A strict-correlation bound on the ground state of three electrons hopping on 10 sites of a simple cubic lattice

A finite lattice model has three spin-polarized electrons, at most one per site. The sites are A (0,0,0), B (0,1,0), C (0,2,0), D (0,1,1), E (1,1,1), F (2,1,1), G (0,1,2), H (1,1,2), J (0,1,3), K (1,1,3). The Coulomb pair energy 36/r is rounded to w = 36, 25, 21, 18, 16, 15, 13, 12, 11, 11 at squared distances r² = 1, 2, 3, 4, 5, 6, 8, 9, 10, 11. An attraction −w to each of D and J (−50 on the site itself) gives the rounded site energies v = A −36, B −48, C −36, D −68, E −52, F −31, G −72, H −50, J −68, K −52. With n_i counting the particles on site i, the Hamiltonian is Ĥ = T + Σ v_i n_i + W, where W is the total repulsion and T hops with amplitude −t = −15 along the bonds AB, BC, BD, DE, DG, EF, EH, GH, GJ, HK, JK. E₀ is its lowest eigenvalue.

Bounds are rounded outwards (lower ones down, upper ones up). Gaps come from the printed numbers.

The pair energies are
   B  C  D  E  F  G  H  J  K
A 36 18 25 21 15 16 15 11 11
B    36 36 25 16 18 16 12 11
C       25 21 15 16 15 11 11
D          36 18 36 25 18 16
E             36 25 36 16 18
F                16 25 13 16
G                   36 36 25
H                      25 36
J                         36

Upper bounds. Without hopping, the best configuration (list of occupied sites) is BGJ, with repulsion 18 + 12 + 36 = 66 and site energy −188, so E₀ ≤ −122. A trial vector from diagonalizing 120 states gives E₀ ≤ −185.04, with ⟨n⟩ = A 0.16, B 0.53, C 0.16, D 0.37, E 0.38, F 0.09, G 0.26, H 0.19, J 0.66, K 0.20. Gaps are relative to the 63.04 that hopping gains.

Lower bounds. For any potential u, Ĥ = (T + Σ (v_i + u_i) n_i) + (W − Σ u_i n_i). The first part describes free fermions, and is at least the sum of its lowest filled levels, which are rounded down here. The second is classical, and is at least its minimum over the 120 configurations.
1. Take u = 0. The filled levels sum to −100.74 − 81.18 − 67.55 = −249.47. The classical minimum is 39, at AFJ (tied with CFJ). So E₀ ≥ −210.47 (gap 40%).
2. Take u = −v, which leaves bare hopping. The filled levels sum to −38.44 − 25.16 − 17.68 = −81.28. The classical minimum is 66 − 188 = −122, at BGJ. So E₀ ≥ −203.28 (gap 29%).
3. Take the mean field of the trial occupations, Σ_{j≠i} w_ij ⟨n_j⟩, rounded and shifted: u = (12, 9, 12, 27, 19, 9, 30, 27, 0, 16). The filled levels sum to −83.17 − 67.28 − 53.28 = −203.73. The classical minimum is 52 − 58 = −6, at AGK (tied with CGK). So E₀ ≥ −209.73 (gap 39%).
4. Maximize over u, which is Kohn–Sham theory with the strictly correlated functional, and round: u = (5, 10, 5, 25, 19, 0, 22, 19, 8, 6). The filled levels sum to −83.55 − 67.23 − 55.28 = −206.06. The classical minimum is 65 − 49 = 16, at ADH (tied with 14 others). So E₀ ≥ −190.06 (gap 8.0%).

Before u is rounded, mixtures of the free ground states and of the classical minima share one density, A 0.14, B 0.51, C 0.14, D 0.39, E 0.33, F 0.09, G 0.31, H 0.21, J 0.65, K 0.22 (uncertified; rounding makes them total 2.99). The determinant of the filled levels is itself a trial state, with energy at most −184.1. The gap of 5.02 has two sources: the trial vector lies 0.65 above step 4's sum of levels and 4.37 above its classical minimum. Eight of the vector's likeliest configurations are
configuration | repulsion W | Σu | W − Σu above its minimum | probability
BEJ | 25 + 12 + 16 = 53 | 37 | 0 | 0.121
BDJ | 36 + 12 + 18 = 66 | 43 | 7 | 0.076
BHJ | 16 + 12 + 25 = 53 | 37 | 0 | 0.067
BGJ | 18 + 12 + 36 = 66 | 40 | 10 | 0.059
DEJ | 36 + 18 + 16 = 70 | 52 | 2 | 0.041
BEG | 25 + 18 + 25 = 68 | 51 | 1 | 0.037
BEK | 25 + 11 + 18 = 54 | 35 | 3 | 0.036
DHJ | 25 + 18 + 25 = 68 | 52 | 0 | 0.033

Changing the hopping, with u optimized anew and each gap relative to that hopping's gain:
t | E₀ ≥, with u = 0 | E₀ ≥, best u | E₀ ≤ | gap
1 | −169.3 | −124.08 | −123.04 | 100%
2 | −169.9 | −127.85 | −125.66 | 60%
8 | −181.4 | −155.41 | −150.51 | 17%
15 | −210.5 | −190.06 | −185.04 | 8.0%
20 | −235.2 | −215.86 | −210.83 | 5.7%
80 | −554.2 | −537.23 | −532.09 | 1.3%